Order of two Bloch levels at M in a hexagonal lattice with plane group p6

A particle in the infinite continuum has H = −∇² + V, with

V = 0.8 C₁ + 0.4 C₂ − 0.5 C₃ − 0.4 C₄
C₁ = cos x + cos y + cos(x − y)
C₂ = cos 2x + cos 2y + cos(2x − 2y)
C₃ = cos(3x − y) + cos(2x − 3y) + cos(x + 2y)
C₄ = cos(3x − 2y) + cos(2x + y) + cos(x − 3y)

The coordinates are the phases bᵢ·r of the cell's reciprocal basis, so ∇² = ∂x² + ∂x∂y + ∂y², with energies in units of ħ²b₁²/2m. Reciprocal vectors G = (h, j) have integer entries, and |G|² = h² + hj + j².

At Bloch vector k = (1/2, 0), sector A is odd under (x, y) → (−x, −y). Sector B is even under (−x, −y). Bound their lowest levels, E_A and E_B, and Δ = E_B − E_A.

Bounds are rounded outwards (lower ones down, upper ones up). Percentages, and bounds on Δ for this V, come from the printed numbers.

Term by term V ≥ −(0.8×3 + 0.4×3 + 0.5×3 + 0.4×3) = −6.3, and subdividing the cell proves V ≥ v = −2.48.

Sector A has symmetrized waves of kinetic energy 0.25, 0.75, 1.75, …, of which 25 are needed.

function | kinetic energy t | mean square
f₁ = sin(x/2) | 0.25 | 1/2
f₂ = sin(x/2 − y) | 0.75 | 1/2
f₃ = sin(3x/2 − y) | 1.75 | 1/2
f₄ = sin(x/2 + y) | 1.75 | 1/2
f₅ = sin(3x/2) | 2.25 | 1/2
f₆ = sin(3x/2 − 2y) | 3.25 | 1/2
f₇ = sin(x/2 − 2y) | 3.25 | 1/2
f₈ = sin(5x/2 − y) | 4.75 | 1/2
f₉ = sin(3x/2 + y) | 4.75 | 1/2
f₁₀ = sin(5x/2 − 2y) | 5.25 | 1/2
f₁₁ = sin(x/2 + 2y) | 5.25 | 1/2
f₁₂ = sin(5x/2) | 6.25 | 1/2
f₁₃ = sin(3x/2 − 3y) | 6.75 | 1/2
f₁₄ = sin(5x/2 − 3y) | 7.75 | 1/2
f₁₅ = sin(x/2 − 3y) | 7.75 | 1/2
f₁₆ = sin(7x/2 − 2y) | 9.25 | 1/2
f₁₇ = sin(3x/2 + 2y) | 9.25 | 1/2
f₁₈ = sin(7x/2 − y) | 9.75 | 1/2
f₁₉ = sin(5x/2 + y) | 9.75 | 1/2
f₂₀ = sin(7x/2 − 3y) | 10.75 | 1/2
f₂₁ = sin(7x/2) | 12.25 | 1/2
f₂₂ = sin(5x/2 − 4y) | 12.25 | 1/2
f₂₃ = sin(7x/2 − 4y) | 14.25 | 1/2
f₂₄ = sin(9x/2 − 2y) | 15.25 | 1/2
f₂₅ = sin(9x/2 − 3y) | 15.75 | 1/2

C₁f₁ = −(1/2) f₁ + (1/2) f₃ + (1/2) f₄ + (1/2) f₅
C₂f₁ = −(1/2) f₅ − (1/2) f₆ + (1/2) f₇ + (1/2) f₁₀ + (1/2) f₁₁ + (1/2) f₁₂
C₃f₁ = −(1/2) f₈ − (1/2) f₁₁ − (1/2) f₁₃ + (1/2) f₁₄ + (1/2) f₁₇ + (1/2) f₁₈
C₄f₁ = −(1/2) f₉ − (1/2) f₁₀ + (1/2) f₁₃ − (1/2) f₁₅ + (1/2) f₁₆ + (1/2) f₁₉
Vf₁ = −0.4 f₁ + 0.4 f₃ + 0.4 f₄ + 0.2 f₅ − 0.2 f₆ + 0.2 f₇ + 0.25 f₈ + 0.2 f₉ + 0.4 f₁₀ + 0.45 f₁₁ + 0.2 f₁₂ + 0.05 f₁₃ − 0.25 f₁₄ + 0.2 f₁₅ − 0.2 f₁₆ − 0.25 f₁₇ − 0.25 f₁₈ − 0.2 f₁₉
C₁f₃ = (1/2) f₁ + (1/2) f₂ + (1/2) f₅ + (1/2) f₆ + (1/2) f₈ + (1/2) f₁₀
C₂f₃ = −(1/2) f₂ − (1/2) f₄ + (1/2) f₉ + (1/2) f₁₃ + (1/2) f₁₈ + (1/2) f₂₀
C₃f₃ = −(1/2) f₅ − (1/2) f₇ + (1/2) f₁₅ + (1/2) f₁₉ + (1/2) f₂₃ + (1/2) f₂₄
C₄f₃ = −(1/2) f₃ + (1/2) f₂₁ + (1/2) f₂₂ + (1/2) f₂₅
Vf₃ = 0.4 f₁ + 0.2 f₂ + 0.2 f₃ − 0.2 f₄ + 0.65 f₅ + 0.4 f₆ + 0.25 f₇ + 0.4 f₈ + 0.2 f₉ + 0.4 f₁₀ + 0.2 f₁₃ − 0.25 f₁₅ + 0.2 f₁₈ − 0.25 f₁₉ + 0.2 f₂₀ − 0.2 f₂₁ − 0.2 f₂₂ − 0.25 f₂₃ − 0.25 f₂₄ − 0.2 f₂₅

So f₁ has energy θ = 0.25 − 0.4 = −0.15, and squared couplings (after normalization) w₃ = 0.4² = 0.16, w₄ = 0.4² = 0.16, w₅ = 0.2² = 0.04, w₆ = 0.2² = 0.04, w₇ = 0.2² = 0.04, w₈ = 0.25² = 0.0625, w₉ = 0.2² = 0.04, w₁₀ = 0.4² = 0.16, w₁₁ = 0.45² = 0.2025, w₁₂ = 0.2² = 0.04, w₁₃ = 0.05² = 0.0025, w₁₄ = 0.25² = 0.0625, w₁₅ = 0.2² = 0.04, w₁₆ = 0.2² = 0.04, w₁₇ = 0.25² = 0.0625, w₁₈ = 0.25² = 0.0625 and w₁₉ = 0.2² = 0.04. Orthogonal to f₁ and f₃, H ≥ t + v ≥ 0.75 − 2.48 = −1.73. So E = −1.75 is a lower bound if the Schur complement of H − E on f₁ and f₃ is nonnegative. Each other function lowers that by at most the product of its couplings over t + v − E, which leaves 1/2 × [[a, b], [b, c]], with
a = 1.6 − 0.16/1.02 − 0.04/1.52 − 0.08/2.52 − 0.1025/4.02 − 0.3625/4.52 − 0.04/5.52 − 0.0025/6.02 − 0.1025/7.02 − 0.1025/8.52 − 0.1025/9.02 ≥ 1.233
c = 3.7 − 0.04/0.02 − 0.04/1.02 − 0.4225/1.52 − 0.2225/2.52 − 0.2/4.02 − 0.16/4.52 − 0.04/6.02 − 0.0625/7.02 − 0.1025/9.02 − 0.04/10.02 − 0.08/11.52 − 0.0625/13.52 − 0.0625/14.52 − 0.04/15.02 ≥ 1.159
|b| = |0.4 + 0.08/1.02 − 0.13/1.52 + 0.03/2.52 − 0.14/4.02 − 0.16/4.52 − 0.01/6.02 + 0.05/7.02| ≤ 0.341
As a > 0 and ac ≥ b², E_A ≥ −1.75. From above, f₁ + u f₃ has energy (−0.15 + 0.8 u + 1.95 u²)/(1 + u²), and u = −0.18 gives E_A ≤ −0.22.

Sector B starts at t = 0.25, 0.75, 1.75, …, of which 23 are needed.

function | t | mean square
g₁ = cos(x/2) | 0.25 | 1/2
g₂ = cos(x/2 − y) | 0.75 | 1/2
g₃ = cos(3x/2 − y) | 1.75 | 1/2
g₄ = cos(x/2 + y) | 1.75 | 1/2
g₅ = cos(3x/2) | 2.25 | 1/2
g₆ = cos(3x/2 − 2y) | 3.25 | 1/2
g₇ = cos(x/2 − 2y) | 3.25 | 1/2
g₈ = cos(5x/2 − y) | 4.75 | 1/2
g₉ = cos(3x/2 + y) | 4.75 | 1/2
g₁₀ = cos(5x/2 − 2y) | 5.25 | 1/2
g₁₁ = cos(x/2 + 2y) | 5.25 | 1/2
g₁₂ = cos(5x/2) | 6.25 | 1/2
g₁₃ = cos(3x/2 − 3y) | 6.75 | 1/2
g₁₄ = cos(5x/2 − 3y) | 7.75 | 1/2
g₁₅ = cos(x/2 − 3y) | 7.75 | 1/2
g₁₆ = cos(7x/2 − 2y) | 9.25 | 1/2
g₁₇ = cos(3x/2 + 2y) | 9.25 | 1/2
g₁₈ = cos(7x/2 − y) | 9.75 | 1/2
g₁₉ = cos(5x/2 + y) | 9.75 | 1/2
g₂₀ = cos(7x/2 − 3y) | 10.75 | 1/2
g₂₁ = cos(x/2 + 3y) | 10.75 | 1/2
g₂₂ = cos(5x/2 − 4y) | 12.25 | 1/2
g₂₃ = cos(3x/2 − 4y) | 12.25 | 1/2

C₁g₁ = (1/2) g₁ + g₂ + (1/2) g₃ + (1/2) g₄ + (1/2) g₅
C₂g₁ = (1/2) g₅ + (1/2) g₆ + (1/2) g₇ + (1/2) g₁₀ + (1/2) g₁₁ + (1/2) g₁₂
C₃g₁ = (1/2) g₈ + (1/2) g₁₁ + (1/2) g₁₃ + (1/2) g₁₄ + (1/2) g₁₇ + (1/2) g₁₈
C₄g₁ = (1/2) g₉ + (1/2) g₁₀ + (1/2) g₁₃ + (1/2) g₁₅ + (1/2) g₁₆ + (1/2) g₁₉
Vg₁ = 0.4 g₁ + 0.8 g₂ + 0.4 g₃ + 0.4 g₄ + 0.6 g₅ + 0.2 g₆ + 0.2 g₇ − 0.25 g₈ − 0.2 g₉ − 0.05 g₁₁ + 0.2 g₁₂ − 0.45 g₁₃ − 0.25 g₁₄ − 0.2 g₁₅ − 0.2 g₁₆ − 0.25 g₁₇ − 0.25 g₁₈ − 0.2 g₁₉
C₁g₂ = g₁ + (1/2) g₃ + (1/2) g₄ + (1/2) g₆ + (1/2) g₇
C₂g₂ = (1/2) g₃ + (1/2) g₄ + (1/2) g₈ + (1/2) g₉ + (1/2) g₁₄ + (1/2) g₁₅
C₃g₂ = (1/2) g₆ + (1/2) g₉ + (1/2) g₁₂ + (1/2) g₁₆ + (1/2) g₂₁ + (1/2) g₂₂
C₄g₂ = (1/2) g₇ + (1/2) g₈ + (1/2) g₁₂ + (1/2) g₁₇ + (1/2) g₂₀ + (1/2) g₂₃
Vg₂ = 0.8 g₁ + 0.6 g₃ + 0.6 g₄ + 0.15 g₆ + 0.2 g₇ − 0.05 g₉ − 0.45 g₁₂ + 0.2 g₁₄ + 0.2 g₁₅ − 0.25 g₁₆ − 0.2 g₁₇ − 0.2 g₂₀ − 0.25 g₂₁ − 0.25 g₂₂ − 0.2 g₂₃

Here θ = 0.25 + 0.4 = 0.65, and w₂ = 0.8² = 0.64, w₃ = 0.4² = 0.16, w₄ = 0.4² = 0.16, w₅ = 0.6² = 0.36, w₆ = 0.2² = 0.04, w₇ = 0.2² = 0.04, w₈ = 0.25² = 0.0625, w₉ = 0.2² = 0.04, w₁₁ = 0.05² = 0.0025, w₁₂ = 0.2² = 0.04, w₁₃ = 0.45² = 0.2025, w₁₄ = 0.25² = 0.0625, w₁₅ = 0.2² = 0.04, w₁₆ = 0.2² = 0.04, w₁₇ = 0.25² = 0.0625, w₁₈ = 0.25² = 0.0625 and w₁₉ = 0.2² = 0.04. Keeping g₁ and g₂, with E = −1.18 below 1.75 − 2.48:
a = 1.83 − 0.32/0.45 − 0.36/0.95 − 0.08/1.95 − 0.1025/3.45 − 0.0025/3.95 − 0.04/4.95 − 0.2025/5.45 − 0.1025/6.45 − 0.1025/7.95 − 0.1025/8.45 ≥ 0.582
c = 1.93 − 0.72/0.45 − 0.0625/1.95 − 0.0025/3.45 − 0.2025/4.95 − 0.08/6.45 − 0.1025/7.95 − 0.1025/9.45 − 0.1025/10.95 ≥ 0.21
|b| = |0.8 − 0.48/0.45 − 0.07/1.95 − 0.01/3.45 + 0.09/4.95 + 0.09/6.45 − 0.1/7.95| ≤ 0.286
As a > 0 and ac ≥ b², E_B ≥ −1.18. From above, g₁ + u g₂ has energy (0.65 + 1.6 u + 0.75 u²)/(1 + u²), and u = −0.94 gives E_B ≤ −0.10.

So far −0.96 ≤ Δ ≤ 1.65, which leaves the order open. Now let P project on a sector's n functions of least kinetic energy, listed above or not. Ritz's upper bound ignores the rest. Schur's lower bound keeps the couplings to them, but lowers V to −2.48 among them. Aronszajn's lowers W = V + 2.48 ≥ 0 to WP(PWP)⁻¹PW, and also bounds the second level, which Temple's inequality needs.

sector | n | Ritz (upper) | Schur | Aronszajn | Temple | (upper − best lower)/splitting | time
A | 1 | −0.15 | −1.74 | −1.74 | no bound | 1153% | 3 ms
A | 4 | −0.30 | −0.60 | −0.51 | −57.95 | 152% | 3 ms
A | 9 | −0.34 | −0.48 | −0.47 | −1.26 | 94% | 3 ms
A | 21 | −0.4309 | −0.4349 | −0.4347 | −0.4914 | 2.8% | 4 ms
A | 48 | −0.434148 | −0.434198 | −0.434197 | −0.435912 | 0.036% | 7 ms
A | 106 | −0.43419433 | −0.43419435 | −0.43419435 | −0.43419479 | 1.5×10⁻⁵% | 20 ms
B | 1 | 0.65 | −2.04 | −1.78 | no bound | 1762% | 3 ms
B | 4 | −0.12 | −0.73 | −0.62 | −3.46 | 363% | 3 ms
B | 9 | −0.217 | −0.328 | −0.317 | −1.179 | 73% | 3 ms
B | 21 | −0.2906 | −0.2977 | −0.2974 | −0.3984 | 4.9% | 4 ms
B | 48 | −0.296209 | −0.296270 | −0.296269 | −0.298483 | 0.044% | 7 ms
B | 106 | −0.29626495 | −0.29626496 | −0.29626496 | −0.29626549 | 7.3×10⁻⁶% | 19 ms

Hence 0.13792937 ≤ Δ ≤ 0.13792940, and A is lower. Among all the levels at this k (uncertified), E_A is band 1 and E_B is band 2.

First-order perturbation theory gives Δ = 0.8. Second order gives −0.15 − 0.32/1.5 − 0.04/2 − 0.08/3 − 0.1025/4.5 − 0.3625/5 − 0.04/6 − 0.0025/6.5 − 0.1025/7.5 − 0.1025/9 − 0.1025/9.5 ≈ −0.548 for A, which is provably too low, by about 83% of |Δ|. For B it gives 0.65 − 0.64/0.5 − 0.32/1.5 − 0.36/2 − 0.08/3 − 0.1025/4.5 − 0.0025/5 − 0.04/6 − 0.2025/6.5 − 0.1025/7.5 − 0.1025/9 − 0.1025/9.5 ≈ −1.147, which is provably too low, by about 617% of |Δ|.

With λV in place of V, the two unrounded second-order sums predict Δ ≈ 0.8 λ − 1.399 λ².

λ | predicted | certified Δ
−1 | −2.20 | [−1.10, −1.09]
0.25 | 0.113 | [0.120, 0.121]
0.5 | 0.0503 | [0.148, 0.149]
1 | −0.599 | [0.137, 0.138]
2 | −4.00 | [0.0921, 0.0922]
4 | −19.2 | [0.0398, 0.0399]